Ground state of a quantum tree with seven Dirichlet ends

The wires are AB, AC, BD, BE, EF, EG, FH, GI, AO, DO, DO, FO, GO, IO, IO of length 1. On each, the Hamiltonian is −d²/dx². At an end marked O, ψ = 0. At the vertices A to I, ψ is continuous and its outgoing slopes add up to zero. Bound the lowest level λ₁.

Bounds are rounded outwards (lower ones down, upper ones up), and the tabulated energies are rounded up. Gaps come from the printed bounds.

The total length is 15, and cutting AC or FH would isolate a part from O, so rearrangement onto an interval with one free end gives λ₁ ≥ π²/900 ≥ 0.0109.

The torsion function w solves −w″ = 1. Its vertex values, named after the vertices, obey Σ(own − neighbour's)/ℓ = Σℓ/2, summed over a vertex's wires, of lengths ℓ:

6A − 2B − 2C = 3
−2A + 6B − 2D − 2E = 3
−2A + 2C = 1
−2B + 6D = 3
−2B + 6E − 2F − 2G = 3
−2E + 6F − 2H = 3
−2E + 6G − 2I = 3
−2F + 2H = 1
−2G + 6I = 3

So (A, B, C, D, E, F, G, H, I) = (808, 924, 981, 481, 964, 828, 621, 1001, 380)/346.

wire | ℓ | w, with x from the first end | maximum | ∫w | ∫w²
AB | 1 | 404/173 + 289x/346 − x²/2 | 2.684 at x = 289/346 | 2.586 | 6.699
AC | 1 | 404/173 + x − x²/2 | 2.835 at C | 2.669 | 7.144
BD | 1 | 462/173 − 135x/173 − x²/2 | 2.671 at B | 2.114 | 4.606
BE | 1 | 462/173 + 213x/346 − x²/2 | 2.860 at x = 213/346 | 2.812 | 7.908
EF | 1 | 482/173 + 37x/346 − x²/2 | 2.792 at x = 37/346 | 2.673 | 7.159
EG | 1 | 482/173 − 85x/173 − x²/2 | 2.786 at E | 2.374 | 5.718
FH | 1 | 414/173 + x − x²/2 | 2.893 at H | 2.726 | 7.455
GI | 1 | 621/346 − 34x/173 − x²/2 | 1.795 at G | 1.530 | 2.382
AO | 1 | 404/173 − 635x/346 − x²/2 | 2.335 at A | 1.251 | 2.021
DO | 1 | 481/346 − 154x/173 − x²/2 | 1.390 at D | 0.778 | 0.768
DO | 1 | 481/346 − 154x/173 − x²/2 | 1.390 at D | 0.778 | 0.768
FO | 1 | 414/173 − 655x/346 − x²/2 | 2.393 at F | 1.280 | 2.117
GO | 1 | 621/346 − 224x/173 − x²/2 | 1.795 at G | 0.981 | 1.232
IO | 1 | 190/173 − 207x/346 − x²/2 | 1.098 at I | 0.632 | 0.502
IO | 1 | 190/173 − 207x/346 − x²/2 | 1.098 at I | 0.632 | 0.502

For a positive function, the least value of −w″/w is a lower bound (Barta), so λ₁ ≥ 1/max w ≥ 0.3456. As a trial state, w gives λ₁ ≤ ∫w/∫w² ≈ 25.816/56.981, at most 0.4531.

Grounding one more vertex (ψ = 0 there) gives a lowest level of at most λ₂. The new torsion function peaks at 37/14 for A, 77/34 for B, 2.774 for C, 2.732 for D, 57/26 for E, 2.580 for F, 2.632 for G, 2.714 for H and 39/14 for I. With E grounded it has A = 22/13, B = 18/13, C = 57/26, D = 25/26, F = 1, G = 3/4, H = 3/2, I = 3/4 and peaks at C, so Barta gives λ₂ ≥ 0.456.

With more digits, the energy of w is 25.8165/56.9809 ≈ 0.45307, and its variance is 15/56.9809 − 0.45307² ≈ 0.05797. Temple's bound is 0.45307 − 0.05797/(0.456 − 0.45307), which leaves nothing. Each further step solves −v″ = w and replaces w by v. The table gives its energy and variance, and Temple's bound both with λ₂ ≥ 0.456 and with λ₂ ≥ 0.739, which an exact count of levels proves.

step | upper | variance | lower, with 0.456 | with 0.739 | smaller gap/upper | time so far
1 | 0.4531 | 0.05797 | no bound | 0.2503 | 45% | <1 ms
2 | 0.43558 | 0.0013697 | 0.3685 | 0.4310 | 1.1% | 2 ms
3 | 0.434468 | 0.0001125 | 0.42924 | 0.43409 | 0.087% | 5 ms
4 | 0.434356 | 1.221×10⁻⁵ | 0.433791 | 0.434315 | 0.0094% | 7 ms